Ranking 4 shapes of H₇⁶⁺

Shape I: Sites 1–7 are fixed at (0,0,2), (0,1,1), (0,2,0), (1,1,0), (1,1,2), (2,1,1) and (2,2,2), in units of 1.8/√2.
Shape II: Sites 1–7 are fixed at (0,0,1), (0,1,0), (0,1,2), (1,1,1), (2,0,1), (2,1,0) and (2,2,1), in units of 1.8/√2.
Shape III: Sites 1–7 are fixed at (0,0,1), (0,1,0), (0,1,2), (1,1,1), (2,1,0), (2,1,2) and (2,2,1), in units of 1.8/√2.
Shape IV: Sites 1–7 are fixed at (0,0,0), (0,1,1), (1,0,1), (1,1,2), (1,2,1), (2,1,1) and (2,2,0), in units of 1.8/√2.
Each site holds a proton. An electron in ℝ³ has H = −½Δ − Σ Zᵢ/rᵢ in atomic units, Zᵢ being the 7 charges and rᵢ its distances to them. How do I, II, III and IV rank by the ground energy E, and by E + U with the nuclear repulsion U?

Bounds are rounded outwards (lower ones down, upper ones up). Differences and the percentage come from the printed bounds.

First, each one's point group, its repulsion, and the upper bound from an atomic orbital exp(−Zᵢrᵢ) on the best site:
I (Cs): U = 10/1.8 + 2/√6.48 + 6/√9.72 + 3/3.6 is in [9.0990, 9.0991]. Site 2 feels the potential 4/1.8 + 1/2.55 + 1/3.12 ≈ 2.93, and gives E ≤ −3.25.
II (C₂): U = 10/1.8 + 4/√6.48 + 5/√9.72 + 2/3.6 is in [9.2862, 9.2863]. Site 4 feels the potential 6/1.8 ≈ 3.33, and gives E ≤ −3.57.
III (C₂h): U = 10/1.8 + 4/√6.48 + 4/√9.72 + 3/3.6 is in [9.2432, 9.2433]. Site 4 is as in II.
IV (C₂v): U = 12/1.8 + 2/√6.48 + 6/√9.72 + 1/3.6 is in [9.6546, 9.6547]. Site 2 is as in I.

By Lieb's monotonicity theorem, E can't fall if none of the 21 distances shrinks.
E(IV) ≤ E(I): sending IV's sites 1–7 to I's 3, 2, 4, 1, 5, 6, 7 stretches R₁₄ from 3.12 to 3.6, R₃₄ from 1.8 to 3.12, R₄₆ from 1.8 to 3.12 and R₄₇ from 3.12 to 3.6.

Write E = −k²/2. Relative to −½Δ + k²/2, each k/rᵢ has the eigenvalue 1/n on the nth shell of Sturmians (hydrogen orbitals with exponent k) about its site. Raising these to 1/(N+1) past shell N can only strengthen the attraction, and dropping them only weaken it, so finite matrices enclose E (Birman–Schwinger). The table has these enclosures, and how many of the 6 pairs they order.
N | I | II | III | IV | by E | by E+U | time
2 | [−4.75, −2.23] | [−4.77, −2.30] | [−4.77, −2.28] | [−4.81, −2.43] | 0 | 0 | 0.1 s
4 | [−3.77, −3.42] | [−3.87, −3.57] | [−3.85, −3.54] | [−3.96, −3.66] | 0 | 1 | 0.1 s
6 | [−3.716, −3.673] | [−3.828, −3.793] | [−3.804, −3.769] | [−3.916, −3.877] | 5 | 5 | 0.3 s
8 | [−3.707, −3.690] | [−3.820, −3.805] | [−3.797, −3.781] | [−3.909, −3.893] | 6 | 6 | 1.0 s
10 | [−3.7039, −3.6950] | [−3.8173, −3.8093] | [−3.7937, −3.7854] | [−3.9055, −3.8975] | 6 | 6 | 3.6 s

With the best bounds above, the differences in E are II − IV in [0.080, 0.097], III − II in [0.015, 0.032] and I − III in [0.081, 0.099]. So IV < II < III < I. The widest enclosure is 4.6% of the least difference between IV and I, 0.1936. The single orbitals wrongly put II below IV and III below IV. The differences in E + U are III − I in [0.045, 0.063], II − III in [0.011, 0.028] and IV − II in [0.272, 0.289]. So I < III < II < IV.